Counting the bound states of the well e^(−r³)

In the continuum in three dimensions, H = −∇² + V(r) (ħ = 1, mass ½), with V(r) = −250e^(−r³). For E = 0, −70 and −130, limit the number N(ℓ) of levels below E with angular momentum ℓ, and the total Σ(2ℓ + 1)N(ℓ).

Limits and their constants are rounded outwards to the digits shown (lower ones down, upper ones up), before being turned into whole counts. The tables' limits and the percentages come from the printed numbers.

In t = ln r, N(ℓ) counts the levels of −d²/dt² − q below −λ², where λ = ℓ + ½ and q = r²(E − V). At E = 0, q = 250r²e^(−r³), which peaks at r ≈ 0.87. As q ≤ 97.96 ≤ 10.5², only ℓ ≤ 9 can count (Hardy). Each nodal interval needs its own share of ∫q₊^p dt, where q₊ = max(q, 0) (Bargmann for p = 1, otherwise Glaser–Martin–Grosse–Thirring):
∫q₊ dt ≈ 112.843, times 1/2, gives N ≤ 56.43/λ
∫q₊² dt ≈ 7382.9, times 3/16, gives N ≤ 1385/λ³
∫q₊⁴ dt ≈ 4.8591×10⁷, times 945/8192, gives N ≤ 5606000/λ⁷
∫√q₊ dt ≈ 17.789, times 2/π, gives N ≤ 11.33, as V is monotonic (Calogero–Cohn)
Solvable wells in t, with y ∝ r^b, give both limits. Morse's c + A(2y − y²) has ⌈(√A − √(λ² − c))/|b| − ½⌉ levels. Pöschl and Teller's c + Ay/(1 + y)² has ⌈(√(A + b²/4) − 2√(λ² − c))/b − ½⌉ levels. A negative count means none. Interval arithmetic proves:
(a) Aimed at ℓ = 6, y = r/0.87 allows q ≥ −117.57 + 210(2y − y²), so N ≥ ⌈13.991 − √(λ² + 117.57)⌉.
(b) Aimed at ℓ = 0, y = (r/0.87)² allows q ≥ −0.08 + 97(2y − y²), so N ≥ ⌈4.424 − √(λ² + 0.08)/2⌉.
(c) Aimed at ℓ = 6, y = (r/0.82)⁴ allows q ≤ 20.74 + 336y/(1 + y)², so N ≤ ⌈4.110 − √(λ² − 20.74)/2⌉ for λ² > 20.74.
(d) Aimed at ℓ = 0, y = (r/0.72)^(5/2) allows q ≤ 0.09 + 440y/(1 + y)², so N ≤ ⌈7.906 − 4√(λ² − 0.09)/5⌉.
The table has the three integral limits that depend on λ, which are to be rounded down, and the lettered ones, which are to be rounded up. Then come the range that all the limits prove, Calogero and Cohn's included, and the true N from a validated node count.
ℓ | p=1 | p=2 | p=4 | (a) | (b) | (c) | (d) | proved | N
0 | 112.9 | 11100 | 718000000 | 3.13 | 4.13 | none | 7.59 | 5–8 | 5
1 | 37.7 | 411 | 329000 | 3.04 | 3.66 | none | 6.74 | 4–7 | 5
2 | 22.6 | 88.7 | 9190 | 2.86 | 3.16 | none | 5.93 | 4–6 | 4
3 | 16.2 | 32.4 | 872 | 2.59 | 2.66 | none | 5.12 | 3–6 | 4
4 | 12.6 | 15.2 | 151 | 2.25 | 2.16 | none | 4.32 | 3–5 | 3
5 | 10.3 | 8.33 | 36.9 | 1.83 | 1.67 | 2.57 | 3.52 | 2–3 | 3
6 | 8.69 | 5.05 | 11.5 | 1.34 | 1.17 | 1.80 | 2.72 | 2 | 2
7 | 7.53 | 3.29 | 4.20 | 0.80 | 0.67 | 1.14 | 1.92 | 1–2 | 1
8 | 6.64 | 2.26 | 1.75 | 0.21 | 0.17 | 0.53 | 1.12 | 1 | 1
9 | 5.94 | 1.62 | 0.81 | −0.43 | −0.33 | −0.05 | 0.31 | 0 | 0
The total, 186, is bracketed by 5 + 12 + 20 + 21 + 27 + 22 + 26 + 15 + 17 = 165 and 8 + 21 + 30 + 42 + 45 + 33 + 26 + 30 + 17 = 252. For ℓ ≤ 9, Bargmann alone allows 1069, and all the integrals 490. Numerically, as λ rises from ½, N drops at λ ≈ 2.17, 3.89, 5.61, 7.33 and 9.06. These have Σλ ≈ 28.06 and Σλ³ ≈ 1383, which are 50% and 99.9% of their Lieb–Thirring limits, 56.43 and 1385.

At E = −70, q = 250r²e^(−r³) − 70r², which peaks at r ≈ 0.73 and vanishes at 1.08. As q ≤ 52.99 ≤ 7.5², only ℓ ≤ 6 can count. The integrals are about 53.402, 1895.3, 3663100 and 11.477, so N ≤ 26.71/λ, 355.4/λ³, 422600/λ⁷ and 7.31.
(a) Aimed at ℓ = 0, y = (r/0.73)² allows q ≥ −0.03 + 49(2y − y²), so N ≥ ⌈3.000 − √(λ² + 0.03)/2⌉.
(b) Aimed at ℓ = 4, y = (r/0.67)⁴ allows q ≤ 8.85 + 192y/(1 + y)², so N ≤ ⌈3.000 − √(λ² − 8.85)/2⌉ for λ² > 8.85.
(c) Aimed at ℓ = 0, y = (r/0.66)^(5/2) allows q ≤ 0.11 + 220y/(1 + y)², so N ≤ ⌈5.454 − 4√(λ² − 0.11)/5⌉.
ℓ | p=1 | p=2 | p=4 | (a) | (b) | (c) | proved | N
0 | 53.5 | 2850 | 54100000 | 2.73 | none | 5.16 | 3–6 | 3
1 | 17.9 | 106 | 24800 | 2.24 | none | 4.29 | 3–5 | 3
2 | 10.7 | 22.8 | 693 | 1.74 | none | 3.48 | 2–4 | 2
3 | 7.64 | 8.29 | 65.7 | 1.24 | 2.08 | 2.67 | 2–3 | 2
4 | 5.94 | 3.91 | 11.4 | 0.74 | 1.32 | 1.87 | 1–2 | 1
5 | 4.86 | 2.14 | 2.78 | 0.24 | 0.69 | 1.07 | 1 | 1
6 | 4.11 | 1.30 | 0.87 | −0.26 | 0.12 | 0.27 | 0 | 0
The total, 56, is bracketed by 3 + 9 + 10 + 14 + 9 + 11 = 56 and 6 + 15 + 20 + 21 + 18 + 11 = 91.

At E = −130, q = 250r²e^(−r³) − 130r², which peaks at r ≈ 0.61 and vanishes at 0.868. As q ≤ 25.77 ≤ 5.5², only ℓ ≤ 4 can count. The integrals are about 24.899, 426.43, 193960 and 7.7521, so N ≤ 12.45/λ, 79.96/λ³, 22380/λ⁷ and 4.94.
(a) Aimed at ℓ = 0, y = (r/0.61)² allows q ≥ −0.03 + 23(2y − y²), so N ≥ ⌈1.897 − √(λ² + 0.03)/2⌉.
(b) Aimed at ℓ = 3, y = (r/0.56)⁶ allows q ≤ 8.82 + 88y/(1 + y)², so N ≤ ⌈1.142 − √(λ² − 8.82)/3⌉ for λ² > 8.82.
(c) Aimed at ℓ = 0, y = (r/0.48)³ allows q ≤ 0.2 + 128y/(1 + y)², so N ≤ ⌈3.305 − 2√(λ² − 0.2)/3⌉.
ℓ | p=1 | p=2 | p=4 | (a) | (b) | (c) | proved | N
0 | 24.9 | 640 | 2870000 | 1.63 | none | 3.16 | 2–4 | 2
1 | 8.30 | 23.7 | 1310 | 1.14 | none | 2.36 | 2–3 | 2
2 | 4.98 | 5.12 | 36.7 | 0.64 | none | 1.67 | 1–2 | 1
3 | 3.56 | 1.87 | 3.48 | 0.14 | 0.53 | 0.991 | 1 | 1
4 | 2.77 | 0.88 | 0.60 | −0.36 | 0.02 | 0.32 | 0 | 0
The total, 20, is bracketed by 2 + 6 + 5 + 7 = 20 and 4 + 9 + 10 + 7 = 30.